Classical Heisenberg spins on the cubic lattice of linked octahedra, with J₁ and J₂

The infinite cubic lattice of linked octahedra consists of the integer points (x, y, z) with exactly two coordinates divisible by 3, with metric R² = x² + y² + z². Each site has a classical unit vector S in three dimensions, and H = Σ J Sᵢ·Sⱼ, counting each pair once, with couplings labelled by symmetry class.

class | R² | example | pairs per site
1 | 1 | (1,0,0) to (2,0,0) | 1/2
2 | 2 | (1,0,0) to (0,1,0) | 2

Bound the ground-state energy per site, E₀, for (J₁, J₂) = (3, 2), (5, 2), (−6, 5) and (5, 3).

The Luttinger–Tisza method relaxes |S| = 1 on every site to ⟨|S|²⟩ = 1 on average. The energy is then a quadratic form in Fourier modes, so E₀ ≥ min λ(k), where λ is the lowest eigenvalue of Λ = ½ Σ J e^(ik·r), summed over the separations r from one sublattice to another. Here k·r = ux + vy + wz, and the sublattices are those of (0,0,1), (0,1,0), (1,0,0), (0,0,2), (0,2,0) and (2,0,0). The nonzero upper entries are
Λ₁₂ = (1/2)J₂ e^(i(v−w))
Λ₁₃ = (1/2)J₂ e^(i(u−w))
Λ₁₄ = (1/2)J₁ e^(iw)
Λ₁₅ = Λ₂₄ = (1/2)J₂ e^(i(−v−w))
Λ₁₆ = Λ₃₄ = (1/2)J₂ e^(i(−u−w))
Λ₂₃ = (1/2)J₂ e^(i(u−v))
Λ₂₅ = (1/2)J₁ e^(iv)
Λ₂₆ = Λ₃₅ = (1/2)J₂ e^(i(−u−v))
Λ₃₆ = (1/2)J₁ e^(iu)
Λ₄₅ = (1/2)J₂ e^(i(−v+w))
Λ₄₆ = (1/2)J₂ e^(i(−u+w))
Λ₅₆ = (1/2)J₂ e^(i(−u+v))

Symmetric points of the zone, with some exact eigenvalues, are:
k₁ = (0°, 0°, 0°): (J₁ − 2J₂)/2 (×2), −J₁/2 (×3), (J₁ + 4J₂)/2
k₂ = (60°, 0°, 0°): (J₁ − 2J₂)/2, −J₁/2 (×2), J₁/2, and two more
k₃ = (60°, 60°, 0°): (−J₁ − 2J₂)/2, −J₁/2, J₁/2 (×2), and two more
k₄ = (60°, 60°, 60°): (−J₁ − 2J₂)/2 (×2), J₁/2 (×3), (4J₂ − J₁)/2

For (3, 2), in terms of each class's mean C = ⟨Sᵢ·Sⱼ⟩, the energy per site is E = (3/2)C₁ + 4C₂ ≥ −11/2. A squared sum of the spins a, b, c, … of a cluster is never negative, and averaging it over the cluster's symmetry images constrains these means. Brackets give the classes of its pairs.
On the equilateral triangle a (1,0,0), b (0,1,0), c (0,0,1) [all pairs in class 2], ⟨|a + b + c|²⟩ = 3 + 6C₂, so L₁ = 1 + 2C₂ ≥ 0. So E + 7/2 = 2L₁ + (3/2)(1 + C₁) ≥ 0.
In floating point, λ = −3/2, −2.7749, −7/2, −7/2 at the symmetric points. The least found is −7/2, at k₃ and k₄.
Coplanar spins at azimuth k·r + φ on the site at r (one φ for each sublattice), with k = (60°, 60°, 60°), φ = (0°, −120°, 120°, 120°, 0°, −120°), all at polar angle 90° (as whenever none is given), have C = (−1, −1/2) and E = −7/2. So E₀ = −7/2. Relative to the size of the upper bound, the gaps were 57% (bonds) and 0 (squares). The lower bound used only ⟨|S|²⟩ = 1, so it holds for every mode. The uniform mode has eigenvalue 11/2, so at magnetization M, E ≥ −7/2 + 9M², and a field h ≥ 18, which adds −hM, saturates the spins.

For (5, 2), E = (5/2)C₁ + 4C₂ ≥ −13/2. Better, E + 9/2 = 2L₁ + (5/2)(1 + C₁) ≥ 0.
Here λ = −5/2, −7/2, −9/2, −9/2 at the symmetric points. The least found is −9/2, at k₃ and k₄.
Coplanar spins with k = (60°, 60°, −60°), φ = (0°, 0°, 120°, −120°, 120°, −120°) have C = (−1, −1/2) and E = −9/2. So E₀ = −9/2. The gaps were 44% (bonds) and 0 (squares).

For (−6, 5), E = −3C₁ + 10C₂ ≥ −13. Better, E + 8 = 5L₁ + 3(1 − C₁) ≥ 0.
Here λ = −8, −8, −6.4582, −3 at the symmetric points. The least found is −8, at k₁ and k₂.
Coplanar spins with k = (0°, 0°, 0°), φ = (0°, −120°, 120°, 0°, −120°, 120°) have C = (1, −1/2) and E = −8. So E₀ = −8. The gaps were 63% (bonds) and 0 (squares).

For (5, 3), E = (5/2)C₁ + 6C₂ ≥ −17/2. Better, E + 11/2 = 3L₁ + (5/2)(1 + C₁) ≥ 0.
Here λ = −5/2, −4.3310, −11/2, −11/2 at the symmetric points. The least found is −11/2, at k₃ and k₄.
Coplanar spins with k = (60°, 60°, 60°), φ = (0°, −120°, 120°, 120°, 0°, −120°) have C = (−1, −1/2) and E = −11/2. So E₀ = −11/2. The gaps were 55% (bonds) and 0 (squares).